Charge transfer with five strictly correlated electrons on 9 sites of a simple cubic lattice

A finite lattice model has five electrons, at most one per site. The sites are A (0,0,0), B (0,1,0), C (0,0,1), D (0,1,1), E (2,0,0), F (3,1,0), G (2,0,1), H (3,0,1), J (3,0,2). The softened Coulomb pair energy 300/√(r² + 4) is rounded to w = 134, 122, 113, 106, 100, 95, 83, 80, 77, 73, 71 at squared distances r² = 1, 2, 3, 4, 5, 6, 9, 10, 11, 13, 14. For 0 ≤ x ≤ 0.7 the mean occupations are ρ = A 0.5, B 1 − x, C 0.4, D 0.8 − x, E 0.5, F 0.95 − x, G 0.3 + x, H 0.3 + x, J 0.25 + x. A plan is a mixture of configurations (lists of occupied sites) with these means, and V(x) is the least mean repulsion of any plan.

The pair energies are
    B   C   D   E   F   G   H   J
A 134 134 122 106  80 100  80  73
B     122 134 100  83  95  77  71
C         134 100  77 106  83  80
D              95  80 100  80  77
E                 122 134 122 100
F                     113 122 100
G                         134 122
H                             134

Lower bounds. For a potential u on the sites, let c be the least of repulsion minus summed u over the 126 configurations. Averaging over a plan gives V(x) ≥ c + Σ u_i ρ_i(x), a line of slope u_G + u_H + u_J − u_B − u_D − u_F. Each u below is optimal at the stated x, and a configuration that attains c is in brackets.
1. At x = 0, u = (85, 92, 85, 92, 100, 45, 94, 45, 0) has c = 1041 − 408 = 633 (ABDFG) and Σuρ = 376.55 − 90x, so V ≥ 1009.55 − 90x.
2. At x = 0.7, u = (16, 0, 26, 8, 91, 44, 126, 105, 56) has c = 1022 − 311 = 711 (ADGHJ) and Σuρ = 195.4 + 235x, so V ≥ 906.4 + 235x.
3. Lines 1 and 2 cross at x ≈ 0.32, where u = (56, 55, 53, 51, 71, 10, 84, 44, 0) has c = 1056 − 290 = 766 (ABDGH) and Σuρ = 228.4 + 12x, so V ≥ 994.4 + 12x.
4. Lines 1 and 3 cross at x ≈ 0.15, where u = (72, 77, 72, 77, 87, 32, 96, 47, 0) has c = 1041 − 354 = 687 (ABDFG) and Σuρ = 320.2 − 43x, so V ≥ 1007.2 − 43x.
5. Lines 2 and 3 cross at x ≈ 0.39, where u = (6, 4, 2, 0, 75, 13, 102, 62, 18) has c = 971 − 143 = 828 (ABFGJ) and Σuρ = 111.35 + 165x, so V ≥ 939.35 + 165x.
6. Lines 3 and 4 cross at x ≈ 0.23, where u = (55, 62, 50, 57, 70, 17, 81, 45, 0) has c = 992 − 236 = 756 (ABDFH) and Σuρ = 244.05 − 10x, so V ≥ 1000.05 − 10x.
7. Lines 3 and 5 cross at x ≈ 0.36, where u = (6, 4, 2, 0, 75, 13, 87, 47, 3) has c = 971 − 113 = 858 (ABFGJ) and Σuρ = 98.6 + 120x, so V ≥ 956.6 + 120x.
8. Lines 2 and 5 cross at x ≈ 0.47, where u = (16, 0, 19, 2, 85, 24, 119, 79, 35) has c = 1020 − 249 = 771 (ABGHJ) and Σuρ = 150.65 + 207x, so V ≥ 921.65 + 207x.
9. Lines 4 and 6 cross at x ≈ 0.22, where u = (68, 75, 63, 70, 83, 30, 94, 45, 0) has c = 1041 − 337 = 704 (ABDFG) and Σuρ = 301.9 − 36x, so V ≥ 1005.9 − 36x.
10. Lines 3 and 6 cross at x ≈ 0.26, where u = (53, 55, 50, 51, 68, 10, 81, 44, 0) has c = 1056 − 284 = 772 (ABDGH) and Σuρ = 223.3 + 9x, so V ≥ 995.3 + 9x.
11. Lines 5 and 8 cross at x ≈ 0.42, where u = (14, 4, 11, 0, 83, 22, 111, 71, 27) has c = 971 − 178 = 793 (ABFGJ) and Σuρ = 139.15 + 183x, so V ≥ 932.15 + 183x.
12. Lines 2 and 8 cross at x ≈ 0.54, where u = (16, 0, 20, 3, 86, 39, 120, 94, 50) has c = 1011 − 272 = 739 (ADFGH) and Σuρ = 175.15 + 222x, so V ≥ 914.15 + 222x.
13. Lines 4 and 9 cross at x ≈ 0.19, where u = (68, 75, 68, 75, 83, 30, 94, 45, 0) has c = 1041 − 342 = 699 (ABDFG) and Σuρ = 307.9 − 41x, so V ≥ 1006.9 − 41x.
14. Lines 2 and 12 cross at x ≈ 0.60, where u = (16, 0, 20, 2, 85, 38, 120, 93, 50) has c = 1020 − 279 = 741 (ABGHJ) and Σuρ = 172.6 + 223x, so V ≥ 913.6 + 223x.

Upper bounds. At both ends, and wherever the highest line changes, a plan attains it:
x = 0: 0.25 ABDFG + 0.25 ABDFH + 0.2 BCEFJ + 0.15 BCDEF + 0.05 BCDEH + 0.05 BDEFG + 0.05 BDEFJ costs 0.25·1041 + 0.25·992 + 0.2·955 + 0.15·1047 + 0.05·1047 + 0.05·1056 + 0.05·962 = 1009.55.
Lines 1 and 4, x = 2.35/47 = 0.05: 0.25 ABDFG + 0.25 BCEFJ + 0.2 ABDFH + 0.1 BCDEH + 0.1 BDEFG + 0.05 ADEFJ + 0.05 BCDFH costs 0.25·1041 + 0.25·955 + 0.2·992 + 0.1·1047 + 0.1·1056 + 0.05·955 + 0.05·992 = 1005.05.
Lines 4 and 13, x = 0.3/2 = 0.15: 0.35 BCEFJ + 0.2 ABDGH + 0.1 ABDFH + 0.1 ADFGH + 0.1 BDEFG + 0.05 ABDFG + 0.05 ADEFJ + 0.05 BCDFH costs 0.35·955 + 0.2·1056 + 0.1·992 + 0.1·1011 + 0.1·1056 + 0.05·1041 + 0.05·955 + 0.05·992 = 1000.75.
Lines 13 and 9, x = 1/5 = 0.2: 0.4 BCEFJ + 0.25 ABDGH + 0.2 ADFGH + 0.05 ABDFH + 0.05 BDEFG + 0.05 BDEFJ costs 0.4·955 + 0.25·1056 + 0.2·1011 + 0.05·992 + 0.05·1056 + 0.05·962 = 998.7.
Lines 9 and 6, x = 5.85/26 = 0.225: 0.4 BCEFJ + 0.225 ABDGH + 0.225 ADFGH + 0.05 BDEFJ + 0.05 BDEGH + 0.025 ABDFH + 0.025 ABFGJ costs 0.4·955 + 0.225·1056 + 0.225·1011 + 0.05·962 + 0.05·1071 + 0.025·992 + 0.025·971 = 997.8.
Lines 6 and 10, x = 4.75/19 = 0.25: 0.4 BCEFJ + 0.25 ADFGH + 0.2 ABDGH + 0.05 ABFGJ + 0.05 BDEGH + 0.05 BDEHJ costs 0.4·955 + 0.25·1011 + 0.2·1056 + 0.05·971 + 0.05·1071 + 0.05·990 = 997.55.
Lines 10 and 3, x = 0.9/3 = 0.3: 0.25 ADFGH + 0.25 BCEFJ + 0.15 BCEHJ + 0.1 ABDGH + 0.1 ABFGJ + 0.1 BDEGH + 0.05 ADFGJ costs 0.25·1011 + 0.25·955 + 0.15·989 + 0.1·1056 + 0.1·971 + 0.1·1071 + 0.05·967 = 998.
Lines 3 and 7, x = 37.8/108 = 0.35: 0.25 ADFGH + 0.25 BCEHJ + 0.15 ABFGJ + 0.1 ADFGJ + 0.1 BCEFJ + 0.1 BDEGH + 0.05 BCEGH costs 0.25·1011 + 0.25·989 + 0.15·971 + 0.1·967 + 0.1·955 + 0.1·1071 + 0.05·1073 = 998.6.
Lines 7 and 5, x = 17.25/45 = 23/60: 19/60 BCEHJ + 0.25 ADFGH + 2/15 ADFGJ + 7/60 ABFGJ + 1/12 BCEGH + 1/15 BEFGJ + 1/30 BDEGH costs (19/60)·989 + 0.25·1011 + (2/15)·967 + (7/60)·971 + (1/12)·1073 + (1/15)·1040 + (1/30)·1071 = 1002.6.
Lines 5 and 11, x = 7.2/18 = 0.4: 0.3 BCEHJ + 0.25 ADFGH + 0.15 ADFGJ + 0.1 ABFGJ + 0.1 BCEGH + 0.05 BEFGJ + 0.05 BEGHJ costs 0.3·989 + 0.25·1011 + 0.15·967 + 0.1·971 + 0.1·1073 + 0.05·1040 + 0.05·1089 = 1005.35.
Lines 11 and 8, x = 10.5/24 = 0.4375: 0.2625 BCEHJ + 0.1875 ADFGJ + 0.175 ADFGH + 0.1 BEGHJ + 0.075 AEFGJ + 0.075 BCFGH + 0.0625 ABGHJ + 0.0625 BCEGH costs 0.2625·989 + 0.1875·967 + 0.175·1011 + 0.1·1089 + 0.075·1050 + 0.075·1012 + 0.0625·1020 + 0.0625·1073 = 1012.2125.
Lines 8 and 12, x = 7.5/15 = 0.5: 0.25 ADGHJ + 0.2 AEFGJ + 0.2 BCEHJ + 0.2 BCFGH + 0.1 BEGHJ + 0.05 ADFGH costs 0.25·1022 + 0.2·1050 + 0.2·989 + 0.2·1012 + 0.1·1089 + 0.05·1011 = 1025.15.
Lines 12 and 14, x = 0.55: 0.25 ADGHJ + 0.2 BCFGH + 0.15 BCEHJ + 0.1 AEFGJ + 0.1 AEGHJ + 0.1 BEGHJ + 0.05 AFGHJ + 0.05 CEFGJ costs 0.25·1022 + 0.2·1012 + 0.15·989 + 0.1·1050 + 0.1·1105 + 0.1·1089 + 0.05·1058 + 0.05·1054 = 1036.25.
Lines 14 and 2, x = 7.2/12 = 0.6: 0.2 ADGHJ + 0.2 AEGHJ + 0.15 BCFGH + 0.1 AFGHJ + 0.1 BCEHJ + 0.1 BEGHJ + 0.1 CEFGJ + 0.05 BCGHJ costs 0.2·1022 + 0.2·1105 + 0.15·1012 + 0.1·1058 + 0.1·989 + 0.1·1089 + 0.1·1054 + 0.05·1024 = 1047.4.
x = 0.7: 0.2 AEGHJ + 0.2 AFGHJ + 0.2 CEGHJ + 0.15 BCGHJ + 0.1 ADGHJ + 0.1 BEGHJ + 0.05 BCFGH costs 0.2·1105 + 0.2·1058 + 0.2·1115 + 0.15·1024 + 0.1·1022 + 0.1·1089 + 0.05·1012 = 1070.9.
Mixing neighbouring plans attains it in between, so V is exact throughout. Its greatest sag below its end-to-end chord is 41.63, and relative to that the largest gap was 41% with 2 lines, 13% with 3 or 4, 5.0% with 5 to 7, 1.6% with 8 to 11, 0.17% with 12 and 0.11% with 13.

At a kink two potentials are optimal, so their difference stops a combination of counts n from fluctuating:
x | slope | in every optimal plan
0.05 | −90 → −43 | 15n(GH) + 13n(J) − 2n(BD) = 11, and also n(BDJ) = 2
0.15 | −43 → −41 | n(J) − n(ACE) = −1
0.2 | −41 → −36 | n(CD) = 1
0.225 | −36 → −10 | n(HJ) = 1
0.25 | −10 → 9 | 7n(BF) + 6n(D) + 2n(AE) + n(H) = 16, and also n(BDF) = 2
0.3 | 9 → 12 | n(ACEG) = 2
0.35 | 12 → 120 | n(E) − 53n(A) − 54n(BCD) = −107, and also n(ABCD) = 2
23/60 | 120 → 165 | n(GHJ) = 2
0.4 | 165 → 183 | 9n(BD) + n(AE) = 10
0.4375 | 183 → 207 | n(CGHJ) − n(B) = 2
0.5 | 207 → 222 | 14n(FHJ) − n(AB) = 27
0.55 | 222 → 223 | n(DEFH) = 2
0.6 | 223 → 235 | n(H) − n(AB) = 0
For any bias b between 12 and 120, V(x) − bx is least at x = 0.35.